Is there a complete gap above band 1 of a centred rectangular lattice with plane group cm?

An atom in the infinite continuum has H = −∇² + V with

V = 3 cos x cos y − 5 cos x sin y − 2.5 sin 2y.

The coordinates are the phases bᵢ·r of the conventional cell's reciprocal basis, so ∇² = ∂x² + 1.5∂y², with energies in units of ħ²b₁²/2m. Reciprocal vectors G = (h, j) have integer entries with h + j even, and |G|² = h² + 1.5j². Bound Δ = min E₂(k) − max E₁(k), over the whole Brillouin zone of the primitive cell.

Bounds are rounded outwards (lower ones down, upper ones up), and squared distances are rounded up. Percentages and bounds on Δ come from the printed numbers, unless marked “before rounding” or “by slope”.

Term by term V ≥ −(3×1 + 5×1 + 2.5×1) = −10.5, and subdividing the cell proves V ≥ v = −5.31. Treated as separate oscillators (uncertified), the wells give Δ ≈ 0.98.

well at (in units of π) | per primitive cell | V | curvatures κ | quanta √(2κ) | lowest level
(0, 0.41) | 1 | −5.30 | 3.99, 13.9 | 2.82, 5.27 | −1.26
(0, 1) | 1 | −3.00 | 3.00, 4.50 | 2.45, 3.00 | −0.28

Symmetry and time reversal leave 1/4 of the zone, a quadrilateral with corners Γ = (0, 0), (1, 0), (1, 1/6) and (0, 5/6), where |k|² ≤ 25/24. Plane waves up to a cutoff give upper bounds. On the rest H(k) ≥ d(G) = (|G| − |k|max)² − 5.31. If every d exceeds 0.6, subtracting Σ V|G⟩⟨G|V/(d − 0.6) over them (Schur) gives a lower matrix, whose levels below 0.6 are lower bounds at every k. Where a coarse search puts the edges, the two matrices give:

G² up to | waves | least d | E₁ at (1, 0) | E₂ at (1/2, 1/2)
6 | 9 | (√10 − 1.02)² − 5.31 ≈ −0.7 | ≤ −1.57, no lower bound | ≤ 0.04, no lower bound
16 | 23 | (√22 − 1.02)² − 5.31 ≈ 8.2 | [−1.859, −1.839] | [−0.200, −0.174]
38.5 | 51 | (√40 − 1.02)² − 5.31 ≈ 22.8 | [−1.84749, −1.84742] | [−0.18667, −0.18660]

With 51 waves, the symmetry points and corners show that Δ ≤ −0.18 + 1.85 = 1.67:

k | levels for V = 0 | E₁ | E₂
Γ | 0, 5/2 (×4) | [−2.06, −2.05] | [0.45, 0.46]
(1/2, 1/2) | 5/8 (×2) | [−1.95, −1.94] | [−0.19, −0.18]
(1, 0) | 1 (×2) | [−1.85, −1.84] | [−0.14, −0.13]
(1, 1/6) | 25/24 (×3) | [−1.87, −1.86] | [−0.11, −0.10]

In between, use that H(k) − |k|² is affine in k. Cut the domain into six cells and freeze the lowest state of each centre. Its energy is at least E₁ and convex in k, so the corners prove E₁ ≤ −1.64, as the worst cell keeps the better bound that the same test gave on a larger cell, from which it was cut:

corners | top Ritz value there | bound kept from a larger cell
Γ, (1/2, 1/12), (1/2, 1/2) | −1.91, −1.92, −1.75 | –
Γ, (1/2, 1/2), (0, 5/12) | −1.91, −1.76, −1.94 | –
Γ, (1, 0), (1/2, 1/12) | −1.86, −1.54, −1.95 | −1.64 on Γ, (1, 0), (1, 1/6)
(0, 5/12), (1/2, 1/2), (0, 5/6) | −1.89, −1.84, −1.73 | –
(1/2, 1/12), (1, 0), (1, 1/6) | −1.81, −1.79, −1.80 | –
(1/2, 1/12), (1, 1/6), (1/2, 1/2) | −1.86, −1.72, −1.85 | –

For E₂, cut the domain afresh, and in each cell add to the lower matrix a large multiple of the projector on the centre's lowest state. That has rank one, so the least eigenvalue μ is still at most E₂. For any point c, μ − |k − c|² is concave in k, so its least value at the corners bounds the whole cell. With rounded entries this gives E₂ ≥ −0.35:

corners | μ there | c | squared distance to c | least difference
Γ, (1/4, 1/4), (0, 5/12) | 0.42, 0.05, 0.13 | (0.22, 0.27) | 0.16, 0.01, 0.09 | 0.04
Γ, (1/2, 1/12), (1/2, 1/2) | 0.41, −0.08, −0.34 | (1/2, 1/2) | 0.63, 0.27, 0 | −0.35
Γ, (1, 0), (1, 1/6) | 0.37, −0.19, −0.20 | (0.78, 0.1) | 0.63, 0.07, 0.06 | −0.26
(0, 5/12), (1/2, 1/2), (0, 5/6) | 0.12, −0.22, −0.20 | (0.26, 0.66) | 0.16, 0.10, 0.12 | −0.32
(1/4, 1/4), (1/2, 1/2), (0, 5/12) | 0.05, −0.27, 0.16 | (1/2, 1/2) | 0.16, 0, 0.27 | −0.27
(1/2, 1/12), (1, 1/6), (1/2, 1/2) | −0.13, −0.15, −0.21 | (0.71, 0.36) | 0.16, 0.15, 0.08 | −0.30

Conversely, E₁ ≥ −1.84749 at (1, 0) and E₂ ≤ −0.18660 at (1/2, 1/2), so Δ ≤ 1.66089. The slack is the distance to that, as a share of its size. Now bisect the worst cell repeatedly, each half keeping its parent's bound if that is better. Here the corner values and distances aren't rounded. For comparison, the last column uses only that √(E + 5.31) has slope at most 1 in k, with at least as many cells.

cells | max E₁ ≤ | min E₂ ≥ | Δ ≥ | slack | time | Δ ≥, by slope
2 + 2 | −1.42 | −0.78 | 0.64 | 61% | 12 ms | −3.83
6 + 6 | −1.64 | −0.34 | 1.30 | 22% | 52 ms | −2.23
24 + 24 | −1.828 | −0.200 | 1.628 | 2.0% | 0.2 s | 0.00
100 + 100 | −1.84742 | −0.18667 | 1.66075 | 0.0084% | 1.0 s | 0.97

So 1.66075 ≤ Δ ≤ 1.66089, and the gap is complete. Before rounding, the cutoff's uncertainty in the two levels behind the upper bound makes up nearly all of this interval. Discarding the cells whose bounds rule them out puts the maximum within 0.089 of (1, 0) and the minimum within 0.17 of (1/2, 1/2), up to symmetry, so the gap is indirect. The oscillator estimate is about 0.59 times the gap.

The same proof at other depths gives:

V scaled by | max E₁ | min E₂ | Δ
0.25 | [0.50, 0.51] | [0.76, 0.77] | [0.25, 0.27]
0.5 | [−0.22, −0.21] | [0.59, 0.60] | [0.80, 0.82]
0.75 | [−1.01, −1.00] | [0.24, 0.25] | [1.24, 1.26]
1 | [−1.84749, −1.84742] | [−0.18667, −0.18660] | [1.66075, 1.66089]